A moment hierarchy for spins 3/2 on a polyhedron of 20 triangles and 6 hexagons

All 24 sites have spin s = 3/2. H = Σ J Sᵢ·Sⱼ over 48 bonds:
J = 1 on the path 1–2–…–24, 1–3, 1–4, 1–24, 2–11, 2–24, 3–11, 4–6, 5–7, 5–8, 6–21, 7–21, 8–10, 9–17, 9–19, 10–12, 12–14, 13–15, 13–23, 14–16, 15–23, 16–18, 17–19, 18–20, 20–22, 22–24
It has 2.8×10¹⁴ states and 8 site symmetries. Enclose its ground-state energy E₀.

Bounds are rounded outwards (lower ones down, upper ones up). Gaps and percentages come from the printed bounds.

Luttinger–Tisza. The matrix J has det(x − J) = x⁴(x + 2)⁸(x − 2)(x − 4)(x² − 2x − 4)(x² − 2)(x² − 2x − 2)²(x² − 4x + 2). Its lowest eigenvalue is −2 (8-fold), so J + μ ⪰ 0 for μ = 2. Then H + ½Σ μSᵢ² is a sum of squares, and E₀ ≥ −½Σ μ s(s+1) = −½(24×2×3.75) ≥ −90.000. With s² instead, unentangled states have ⟨H⟩ ≥ −54.000.

Or split H into solvable pieces and their symmetry images, and add up the minima. S(A) sums the spins on the sites A:
  0.5 S(1,2,24)² ≥ 0.5×(1/2)×(3/2) = 0.375 [8 images]
  0.5 S(1,3,4)² ≥ 0.5×(1/2)×(3/2) = 0.375; likewise S(4,5,6)², S(14,15,16)² and S(16,17,18)²
  0.5 S(8,9,10)² ≥ 0.5×(1/2)×(3/2) = 0.375; likewise S(10,11,12)², S(20,21,22)² and S(22,23,24)²
Subtract the squares' s(s+1) terms, 24×3.75 = 90. So E₀ ≥ 8×0.375 + 4×0.375 + 4×0.375 − 90 = −84. Luttinger–Tisza's optimum would make 0.5 S(1,2,24)² ≈ 0.00, below its minimum.

Matrix-product states of spin 0 keeping 10, 30, 100 and 300 multiplets (68 s) certify E₀ ≤ −65.378, −67.740, −68.555 and −68.791. From below, minimize ⟨H⟩ over moments that obey ⟨O†O⟩ ≥ 0 for O in a growing span of operators, and two commutator conditions that any ground state meets. Quadratics are Sᵢ·Sⱼ, Sᵢ×Sⱼ and the symmetric traceless tensors SᵢᵃSⱼᵇ (also with i = j). Gaps are relative to the best trial energy, −68.791:
  the identity and the 24 spins, which is Luttinger–Tisza with the best μ (47 moments, <0.1 s): E₀ ≥ −90.000, gap 31%
  + quadratics on the 48 bonds (662 moments, 0.4 s): E₀ ≥ −74.399, gap 8.2%
  + ⟨[H, Sᵢ·Sⱼ×Sₖ]⟩ = 0 on connected sites, where it needs no new moments (662 moments, 0.3 s): E₀ ≥ −74.398, gap 8.2%
  + ⟨[O†, [H, O]]⟩ ≥ 0 on bonds (662 moments, 0.7 s): E₀ ≥ −74.115, gap 7.7%
So −3.0882 ≤ E₀/24 ≤ −2.8662. Entanglement gains at least −54 + 68.791 = 14.791, and the enclosure's width, 5.324, is 36% of that.

The quadratics gain 15.601 in reaching −74.399. That bound falls to −75.930 (10% of the gain lost) without Sᵢ·Sⱼ, falls to −88.913 (93% of the gain lost) without Sᵢ×Sⱼ and barely changes without the tensors.

Uncertified mean ⟨Sᵢ·Sⱼ⟩ in the last relaxation (trial state in brackets), for 68 of the 276 pairs:
  distance 1: −1.22 (−1.31) on 8 pairs like 1–2, −1.37 (−1.37) on 4 pairs like 1–3, −1.62 (−1.48) on 8 pairs like 1–4, −1.74 (−1.50) on 8 pairs like 1–24, −1.73 (−1.51) on 8 pairs like 2–11, −1.33 (−1.32) on 4 pairs like 8–9, −1.61 (−1.45) on 8 pairs like 8–10
  distance 2: 0.19 (−0.20) on 4 pairs like 1–5
  distance 3: −0.89 (−0.81) on 8 pairs like 1–7
  distance 4: 0.47 (−0.27) on 8 pairs like 1–9
The pieces' gap of 22% arises as the trial state's unrounded correlations give 0.5 S(1,2,24)² ≈ 1.30 against 0.375, 0.5 S(1,3,4)² ≈ 1.30 against 0.375 and 0.5 S(8,9,10)² ≈ 1.4 against 0.375.

With ⟨H⟩ at most the trial energy, quadratics and commutators certify that in any ground state ⟨Sᵢ·Sⱼ⟩, averaged over the 8 pairs like 1–2, is in [−2.58, 0.93], which leaves its sign open. Likewise S(S+1) ≤ 77, so the total spin is at most 8.